Replacing the long-range repulsion in an acyclic C₁₁H₁₃ radical by a short-range lower bound

The molecule is C₁₁H₁₃, with the SMILES [CH2]C=C(C(=C)C=C)C(=C)C=C. Its 11 carbons, numbered in that order, have one π orbital each, and the 10 bonds are 1–2–3–4–5, 6–7, 8–9, 10–11, 3–8, 4–6 and 8–10. The Hamiltonian is H = −t Σ hᵢⱼ + U Σ nᵢ↑nᵢ↓ + Σ Vᵢⱼ(nᵢ − 1)(nⱼ − 1), where hᵢⱼ = Σσ (c†ᵢσ cⱼσ + h.c.) hops along a bond. Here t = 2.4 eV and U = 11.26 eV. The geometry is idealized as flat, with bonds of 1.4 Å and 120° angles; 1–2–3–8, 2–3–4–5, 2–3–8–9, 3–4–6–7 and 3–8–10–11 are trans. The last sum has each pair of atoms once. At r Å apart, Vᵢⱼ is Ohno's form U/√(1 + (Ur/14.4)²) rounded to 0.01 eV, which at the shortest distances gives 7.59 eV at 1.40 Å, 5.25 eV at 2.425 Å and 4.68 eV at 2.80 Å.

E₀ is the lowest energy of this finite Pariser–Parr–Pople model with 11 π electrons. How much of the repulsion can a short-range model keep, while staying below it as an operator?

Bounds are rounded outwards (lower ones down, upper ones up), and the uniform repulsion W is rounded down. Errors come from the printed numbers.

Up to one-body terms the repulsion is ½Σᵢⱼ Vᵢⱼnᵢnⱼ, with Vᵢᵢ = U. Some of its rows are:
atom 1: 11.26, 7.59, 5.25, 4.68, 3.28, 5.25, 3.67, 3.67, 2.87, 3.28, 2.51
atom 2: 7.59, 11.26, 7.59, 5.25, 3.67, 4.68, 3.28, 5.25, 3.67, 4.68, 3.28
atom 3: 5.25, 7.59, 11.26, 7.59, 5.25, 5.25, 3.67, 7.59, 5.25, 5.25, 3.67
atom 4: 4.68, 5.25, 7.59, 11.26, 7.59, 7.59, 5.25, 5.25, 4.68, 3.67, 2.87
atom 5: 3.28, 3.67, 5.25, 7.59, 11.26, 5.25, 4.68, 4.68, 5.25, 3.28, 2.77
atom 6: 5.25, 4.68, 5.25, 7.59, 5.25, 11.26, 7.59, 3.67, 3.28, 2.87, 2.31

Put xᵢ = nᵢ − 1, so that Σxᵢ = 0; all eigenvalues below are on such neutral vectors. If V − W is positive semidefinite on them, dropping ½x·(V − W)x can only lower the energy. This is Onsager's argument, and it leaves the repulsion W and a one-body potential. The simpler model's ground state, tried in the full H, also gives an upper bound. A uniform on-site W can be as large as V's least eigenvalue, 1.720 eV, whose charge pattern is (0.08, −0.29, 0.58, −0.45, 0.14, 0.20, −0.08, −0.47, 0.15, 0.24, −0.09). With W = 1.71 eV, the dropped term's mean in H's numerical ground state is spread over V's eigenvectors as follows.

eigenvalue v | ⟨x²⟩ along it | ½(v − 1.71)⟨x²⟩
1.720 | 0.6526 | 0.003
2.190 | 0.6511 | 0.156
2.755 | 0.6046 | 0.316
3.654 | 0.5453 | 0.530
4.087 | 0.5215 | 0.620
5.976 | 0.3224 | 0.688
6.190 | 0.1761 | 0.394
9.750 | 0.1250 | 0.503
11.860 | 0.0940 | 0.477
17.637 | 0.0402 | 0.320

A small semidefinite program then chooses, for each of three ranges, a W that is positive semidefinite on neutral vectors and makes that mean nearly least, and V − W ⪰ 0 is checked exactly after rounding. The table has each entry where some W isn't 0.

atom or pair | V | W on-site | W up to one bond | W up to two bonds
1 | 11.26 | 4.74 | 6.28 | 6.39
2 | 11.26 | 1.10 | 5.72 | 6.25
3 | 11.26 | 1.89 | 3.07 | 6.34
4 | 11.26 | 1.29 | 4.21 | 4.59
5 | 11.26 | 3.10 | 4.86 | 4.42
6 | 11.26 | 1.27 | 3.92 | 3.79
7 | 11.26 | 4.58 | 5.74 | 6.30
8 | 11.26 | 0.77 | 4.46 | 5.48
9 | 11.26 | 3.89 | 5.08 | 5.07
10 | 11.26 | 1.74 | 3.98 | 4.26
11 | 11.26 | 3.81 | 5.52 | 6.11
1–2 | 7.59 | 0 | 3.05 | 3.17
2–3 | 7.59 | 0 | 1.11 | 2.90
3–4 | 7.59 | 0 | 1.02 | 2.32
3–8 | 7.59 | 0 | 1.06 | 2.61
4–5 | 7.59 | 0 | 1.51 | 1.28
4–6 | 7.59 | 0 | 1.28 | 1.09
6–7 | 7.59 | 0 | 1.41 | 1.57
8–9 | 7.59 | 0 | 1.82 | 1.88
8–10 | 7.59 | 0 | 1.20 | 1.94
10–11 | 7.59 | 0 | 1.42 | 1.88
1–3 | 5.25 | 0 | 0 | 1.09
2–4 | 5.25 | 0 | 0 | 0.45
2–8 | 5.25 | 0 | 0 | 0.75
3–5 | 5.25 | 0 | 0 | 0.48
3–6 | 5.25 | 0 | 0 | 0.45
3–9 | 5.25 | 0 | 0 | 0.58
3–10 | 5.25 | 0 | 0 | 0.56
4–7 | 5.25 | 0 | 0 | 0.02
4–8 | 5.25 | 0 | 0 | 0.51
5–6 | 5.25 | 0 | 0 | −0.28
8–11 | 5.25 | 0 | 0 | 0.48
9–10 | 5.25 | 0 | 0 | 0.06

Each interacting model's energy is certified by Barta's inequality in Lieb's cone of spin-reflection-positive states, in about 1.5 s. The best determinant found gives −20.236 eV, which is 1.534 eV above the last row's upper bound. Errors are measured from that bound, as shares of this correlation energy.

W | largest eigenvalue of V − W | dropped term's mean in H's state | Σ⟨nᵢ↑nᵢ↓⟩ in the simpler model | E₀ ≥ | E₀ ≤ | lower bound's error
none (Hartree) | 17.64 | 7.199 | 2.69 | −30.834 | −19.603 | 591%
uniform on-site | 15.93 | 4.007 | 2.33 | −26.544 | −20.788 | 311%
on-site | 15.15 | 2.699 | 2.11 | −24.921 | −21.199 | 205%
up to one bond | 10.83 | 1.213 | 1.99 | −23.093 | −21.642 | 86%
up to two bonds | 10.15 | 0.832 | 1.96 | −22.665 | −21.697 | 58%
all of V | 0.00 | 0.000 | 1.87 | −21.771 | −21.770 | –

Cutting V off in the fluctuations x, while keeping the one-body potential, isn't safe. Taking U alone or U and the bonds' Vᵢⱼ as W leaves least eigenvalues of −9.54 and −11.09 eV in V − W, and gives energies of about −12.430 and −24.167 eV, the first of which is above E₀.